21 + 6 unequal charges on the sphere S² with the long-range repulsion −r

27 classical particles lie on the unit sphere in ℝ³: 21 of kind A with charge q = 1 and 6 of kind B with charge q = 3. A pair at chord distance r has the energy qq′ times −r. Enclose the lowest total energy E₀.

Bounds are rounded outwards (lower ones down, upper ones up). Unless stated otherwise, gaps come from the printed bounds, and shares of the gap are rounded so that they add up.

With t = x·y = 1 − r²/2, two unit charges have f(t) = −(2 − 2t)^(1/2). The zonal polynomials of S² are P₁ = t, P₂ = (3t² − 1)/2, P₃ = (5t³ − 3t)/2, P₄ = (35t⁴ − 30t² + 3)/8, … By the addition theorem, Σ_ij z_i z_j P_k(t_ij) ≥ 0 for any weights z.

First take z = q. Then any h = Σ c_k P_k ≤ f with c₁, c₂, … ≥ 0 gives E₀ ≥ [1521c₀ − 75h(1)]/2, as Σq = 39 and Σq² = 75. That is the Delsarte–Yudin problem for M = 507/25 ≈ 20.28 equal particles. If their low multipoles vanished, a particle's partners would have Σ t^j = M⟨t^j⟩ − 1, with the uniform average ⟨t^j⟩, that is −1, 5.76, −1, 3.056, −1, 1.8971, … The best h of degree m touches f at the nodes t of their Gauss or Radau rule, with weights w, and proves 37.5 Σ w f. The table skips some m, and uses the unrounded t and w.
m | t (w) | f(t) | lower bound
1 | −0.052 (19.28) | −1.450 | −1048.7
2 | −1 (4.78), 0.260 (14.5) | −2.000, −1.216 | −1019.8
3 | −0.606 (9.47), 0.483 (9.81) | −1.792, −1.017 | −1010.57
4 | −1 (2.07), −0.346 (9.61), 0.578 (7.6) | −2.000, −1.641, −0.9187 | −1008.30
5 | −0.800 (5.01), −0.104 (8.22), 0.638 (6.05) | −1.897, −1.486, −0.8507 | −1007.442
7 | −0.976 (1.28), −0.632 (5.45), 0.014 (7.11), 0.659 (5.44) | −1.988, −1.807, −1.404, −0.8253 | −1007.260

A single h touches f at the same t for all pairs, whatever their charges. Instead give pairs of the kinds a and b their own h_ab = c_ab + Σ G_k[a, b] P_k ≤ f. If the matrices G_k are positive semidefinite, each multipole term T_k = ½ Σ_ij q_i q_j G_k[a_i, a_j] P_k(t_ij) is nonnegative, and E is a constant plus Σ_pairs qq′(f − h_ab) + Σ T_k. A certificate of degree 4, checked in interval arithmetic, is
h_AA = −1.341831 + 0.78371 P₁ + 0.16512 P₂ + 0.06059 P₃ + 0.02101 P₄
h_AB = −1.343123 + 0.7755 P₁ + 0.15516 P₂ + 0.04951 P₃ + 0.01297 P₄
h_BB = −1.345681 + 0.76738 P₁ + 0.14581 P₂ + 0.04076 P₃ + 0.00801 P₄
The G_k pass an exact positivity test, with determinants 3.1×10⁻⁶, 1.5×10⁻⁶, 1.8×10⁻⁵, 6.9×10⁻⁸. The constant is qq′c_ab for each pair, less ½q² Σ_k G_k[a, a] for each particle:
E₀ ≥ 210 × (−1.341831) + 378 × (−1.343123) + 135 × (−1.345681) − 10.5 × 1.03043 − 27 × 0.96196 = −1007.944374.

Semidefinite programs give the best certificates. The middle columns are the dual optimum's nearest shell with at least 0.05 partners, as t (partners), and are uncertified.
degree | A around A | A around B | B around B | lower bound | seconds
1 | 3×10⁻⁵ (20) | −0.057 (21) | −0.118 (5) | −1048.5 | 0.06
2 | 0.332 (15.73) | 0.251 (14.94) | 0.164 (4.11) | −1019.5 | 0.07
4 | 0.676 (9.15) | 0.549 (6.44) | 0.426 (3.09) | −1007.941 | 0.1
6 | 0.791 (5.76) | 0.6 (5.1) | 0.448 (2.96) | −1006.724 | 0.2
9 | 0.824 (4.85) | 0.644 (2.47) | 0.476 (3.61) | −1006.4964 | 0.3
15 | 0.826 (4.76) | 0.638 (2.41) | 0.48 (3.6) | −1006.4908 | 0.8
24 | 0.827 (4.74) | 0.639 (2.4) | 0.48 (3.6) | −1006.4902 | 1.5

The best of 800 numerical descents (point group C1) has its nearest pairs in these ranges (up to four in a row).
pairs | t (partners) | energy of all such pairs
A around A | 0.88 to 0.65 (4.76), 0.57 to −0.23 (10.19), −0.33 to −1 (5.05) | −260.4643
A around B | 0.7 to 0.58 (3.17), 0.39 (0.17), 0.31 to 0.04 (4), −0.07 to −0.51 (7.17) | −569.8382
B around B | 0.49 to 0.45 (3), −0.35 to −0.45 (1.67), −1 (0.33) | −176.1480
So −1006.4902 ≤ E₀ ≤ −1006.4505. Relative to the correlation energy (the 42.45 saved over random positions), the gap is 1.9% with a single h of degree 7, and with matrices 99% at degree 1, 31% at 2, 3.5% at 4, 0.64% at 6, 0.11% at 9, 0.095% at 15 and 0.094% at 24.

From unrounded values, the last gap comes from f − h on BB pairs (27%), f − h on AA pairs (14%), f − h on AB pairs (11%), T₁₀ (11%) and other terms, each no larger (37% in all). In the degree-24 certificate, the top eigenvectors of G₁, G₂, …, times the charges, weight a B 2.96, 2.74, 2.34, 1.71, 0.95 times as much as an A, against the charge ratio 3.